Delsarte–Yudin bounds for 125 pure states on ℂP⁴ with the Riesz repulsion 1/r⁵

N = 125 pure states of a system with 5 levels act as classical particles. Unit vectors x and y have the distance r = √(1 − |⟨x,y⟩|²). The energy E sums 1/r⁵ over all 7750 pairs, and E₀ is its minimum.

Bounds are rounded outwards (lower ones down, upper ones up). Gaps come from the printed bounds, and shares of the gap are rounded so that they add up.

With t = |⟨x,y⟩|², a pair has f(t) = 1/(1 − t)^(5/2). The zonal polynomials of ℂP⁴ are P₁ = (5t − 1)/4, P₂ = (21t² − 12t + 1)/10, P₃ = (84t³ − 84t² + 21t − 1)/20, P₄ = (330t⁴ − 480t³ + 216t² − 32t + 1)/35, … By the addition theorem, each structure factor S_k = 1 + (2/125) Σ_pairs P_k(t) is a sum of squares. For h = Σ c_k P_k,
E = 7812.5 c₀ − 62.5 h(1) + Σ_pairs (f − h) + 62.5 Σ_(k≥1) c_k S_k,
so E₀ ≥ 7812.5 c₀ − 62.5 h(1) if h ≤ f and c₁, c₂, … ≥ 0.

Where should h touch f? The uniform moments are ⟨t^j⟩ = 1/5, 1/15, 1/35, 1/70, … If S₁ to S_m vanished, a particle's 124 partners would have Σ t^j = 125⟨t^j⟩ − 1 = 24, 22/3, 18/7, 11/14, … up to j = m. Rule m, the Gauss or Radau quadrature for these sums, puts w partners at each root t of a polynomial. As f's derivatives are nonnegative, its Hermite interpolant there is an h ≤ f. Each has c_k ≥ 0, and proves E₀ ≥ 62.5 Σ w f. The last column is the rule's own 1 + Σ w P_(m+1)(t), which no real configuration can make negative. All entries are calculated from the unrounded t and w.
m | polynomial | t (w) | f(t) | lower bound | S_(m+1)
1 | 31t − 6 | 6/31 (124) | 1.712 | 13269 | −5.6
2 | t(36t − 11) | 0 (45.45), 11/36 (78.55) | 1.000, 2.488 | 15056 | −1.4
3 | 42t² − 18t + 1 | 0.066 (70.65), 0.363 (53.35) | 1.185, 3.088 | 15527 | 1.3
At m = 4, the rule has a root outside (0, 1). Rule 3 has S₅ = 1.6, S₆ = 0.26, S₇ = 1.3, S₈ = 1.1, S₉ = 0.90, and nothing negative up to k = 16, so by duality those degrees add nothing.

For an explicit h of degree 3, round the nodes to 0.05, 0.05, 0.35, 0.35 (doubled where h is tangent). Calculated unrounded and shown to 5 decimals, f's divided differences are
order 0: 1.13682, 1.13682, 2.93573, 2.93573
order 1: 2.99163, 5.99638, 11.29128
order 2: 10.01586, 17.64966
order 3: 25.44601
h = 1.13682 + 2.99163(t − 0.05) + 10.01586(t − 0.05)² + 25.44601(t − 0.05)²(t − 0.35)
= 0.99001 + 2.94427t − 1.43484t² + 25.44601t³
= 2.21024 + 8.24274 P₁ + 11.43389 P₂ + 6.05857 P₃.
Here f − h = (t − 0.05)²(t − 0.35)² f⁽⁴⁾(ξ)/24 ≥ 0, h(1) = 27.94544 and E₀ ≥ 15520.

The best of 199 numerical descents has, numerically, 125 inequivalent sites, with t from 3×10⁻⁵ to 0.485. Its verified energy gives 15527 ≤ E₀ ≤ 15641. Random positions average 20667, so the correlation energy (the amount that the upper bound saves) is 5026. Relative to the correlation energy, the gap is 47% at degree 1, 12% at 2 and 2.3% at 3.

Of the remaining gap of 114, Σ (f − h) supplies 87.8% (all shares are uncertified, and from unrounded values). Here the trial's pairs are assigned to the relaxed optimum's nearest shell in t:
r | partners, relaxed | partners, trial | share of gap
0.798 | 53.4 | 52.24 | 54.8%
0.967 | 70.6 | 71.76 | 33.0%
The S_k supply 12.2%. Forbidding P_k at degree 3 adds the last column to the relative gap. A 0 means zero within the solvers' tolerance.
k | c_k | relaxed S_k | trial S_k | share of gap | loss
1 | 8.41 | 0 | 6.6×10⁻⁵ | under 0.1% | 134%
2 | 12.0 | 0 | 0.0014 | 1.0% | 45%
3 | 6.71 | 0 | 0.030 | 11.2% | 9.4%

No slack term can exceed the gap, so a ground state has every r ≥ 0.37 (by interval bounds on the last f − h; the trial's least is 0.718) and S₁ ≤ 114/(62.5c₁) ≤ 0.22.